The occupation of 3a″ in H₂CSH⁺ from density matrices under an energy cap

H₂CSH⁺ has a symmetric H₂C–S unit in the yz plane, with z pointing from C to S, and H′ turned about z by τ from the +y side. It has C–H = 1.10 Å, C–S = 1.63 Å, S–H′ = 1.37 Å, ∠HCS = 121°, ∠CSH′ = 99° and τ = 0°. Ĥ is the Coulomb Hamiltonian of 8 electrons (16 more are frozen) in 8 orbitals: 8a′² 9a′² 10a′² 2a″² of Hartree–Fock (RHF) in cc-pVDZ, and the lowest 4 of the 5 virtual combinations closest to the STO-3G space. Its rounded integrals define a finite-basis problem, not the continuum one. Energies are in mEh, with totals counted from E(RHF) = −436.834 Eh. The Fock levels are 8a′ −928 (46% on C), 9a′ −864 (41% on C), 10a′ −750 (68% on S), 2a″ −703 (72% on S), 3a″ −133 (72% on C), 11a′ 98 (46% on H′), 12a′ 212 (44% on S) and 13a′ 335 (48% on H). Percentages are uncertified weights of orbitals on sets of like atoms and, below, of vectors in excitations i → a of the RHF determinant (only the largest are listed).

ψ is the lowest of 924 ¹A′ states (in Cs), and A is the occupation of 3a″, the number of electrons in that orbital. Operators are projected on these states. Enclose ⟨A⟩ in ψ by semidefinite programs over the 616 elements of the one- and two-electron density matrices, given the electron number N, the spin S and an upper bound U on the energy. Bounds are rounded outwards. Widths are taken from the printed bounds; other table entries, intermediate steps and diagnostics use unrounded values.

The one-electron matrix of A has the rounded eigenvalues 0 (×7), 1. Filling the unrounded ones from either end with 4 pairs gives A₋ = 0 ≤ A ≤ A₊ = 2. Every state has ⟨O†O⟩ ≥ 0 for O ~ aa (D), a†a† (Q) and a†a (G), and ⟨O†O + OO†⟩ ≥ 0 for aaa (T1). For O ~ a†a that keep its spin and spatial symmetry, the eigenstate ψ also obeys 16 Brillouin equations ⟨[Ĥ, O]⟩ = 0 (B) and, being the lowest, stability, ⟨[O†, [Ĥ, O]]⟩ ≥ 0 (St). So ⟨A⟩ lies between the extremes of A over all density matrices that pass these tests and have ⟨Ĥ⟩ ≤ U; no gap is needed. With U = −55.00, from full CI, verified dual solutions give these intervals, whose widths are in units of 0.0630, the distance from RHF's 0 to the uncertified true 0.0630:
conditions | largest block | seconds | energy ≥ | ⟨A⟩ | width
D and occupations ≤ 2 | 24 | 0.64 | −2004 | [A₋, A₊] | 32
DQ | 24 | 1.3 | −473 | [A₋, 1.68] | 27
DQG | 40 | 2.9 | −63.0 | [0.01, 0.17] | 2.5
DQG + B | 40 | 3.1 | −63.0 | [0.01, 0.17] | 2.5
DQG + T1 | 94 | 11 | −57.3 | [0.033, 0.115] | 1.3
DQG + T1 + B | 94 | 11 | −57.3 | [0.033, 0.114] | 1.3

B removes under 3% of the DQG width. It cannot raise the energy bound, since the relaxed set is closed under orbital rotations. T1 takes the distance from that bound to U from 8 to 2.3, for which a square-root law predicts a width of 0.16×√(2.3/8) ≈ 0.086; it is 0.082. Keeping occupations between 0 and 2, DQG + B gives [0.01, 0.23] without D, [0.01, 0.21] without Q and [A₋, 1.66] without G.

On states of this N and S, with the squares O†O sorted by O's spin, the DQG certificates read, with rounded multipliers, A − 0.01 ⪰ 0.00201(U − Ĥ) + squares, whose mean in ψ includes 60% from singlet G, 19% from triplet G and 8.9% from singlet D; and 0.17 − A ⪰ 0.00774(U − Ĥ) + squares, whose mean in ψ includes 52% from singlet G, 19% from triplet G and 15% from singlet D. DQG's extreme one-electron density matrices (uncertified) differ most in:
element | of A | at the minimum | in ψ | at the maximum
3a″ | 1 | 0.017 | 0.063 | 0.170
2a″ | 0 | 1.983 | 1.938 | 1.837
2a″–3a″ | 0 | 0.023 | 0.091 | 0.155
9a′–12a′ | 0 | 0.006 | 0.026 | 0.048
The minimum has |⟨[Ĥ, O]⟩| = 23 for the rotation of 2a″ into 3a″, and a violated doublet T1 condition, led by a(9a′) a(9a′) a(12a′). The maximum has |⟨[Ĥ, O]⟩| = 40 for the rotation of 2a″ into 3a″, and a violated doublet T1 condition, led by a(10a′) a(2a″) a(11a′).

Looser caps give these intervals, beside the extremes over genuine states under the same cap:
cap U | all ¹A′ states (uncertified) | DQG | DQG + B | DQG + B + St
none | – | [A₋, A₊] | [A₋, A₊] | [A₋, A₊]
0 (RHF) | [0.00, 0.42] | [A₋, 0.47] | [A₋, 0.47] | [A₋, 0.47]
−52.3 (CISD) | [0.028, 0.115] | [0.01, 0.19] | [0.01, 0.19] | [0.01, 0.19]
−55.00 (full CI) | [0.0610, 0.0651] | [0.01, 0.17] | [0.01, 0.17] | [0.01, 0.17]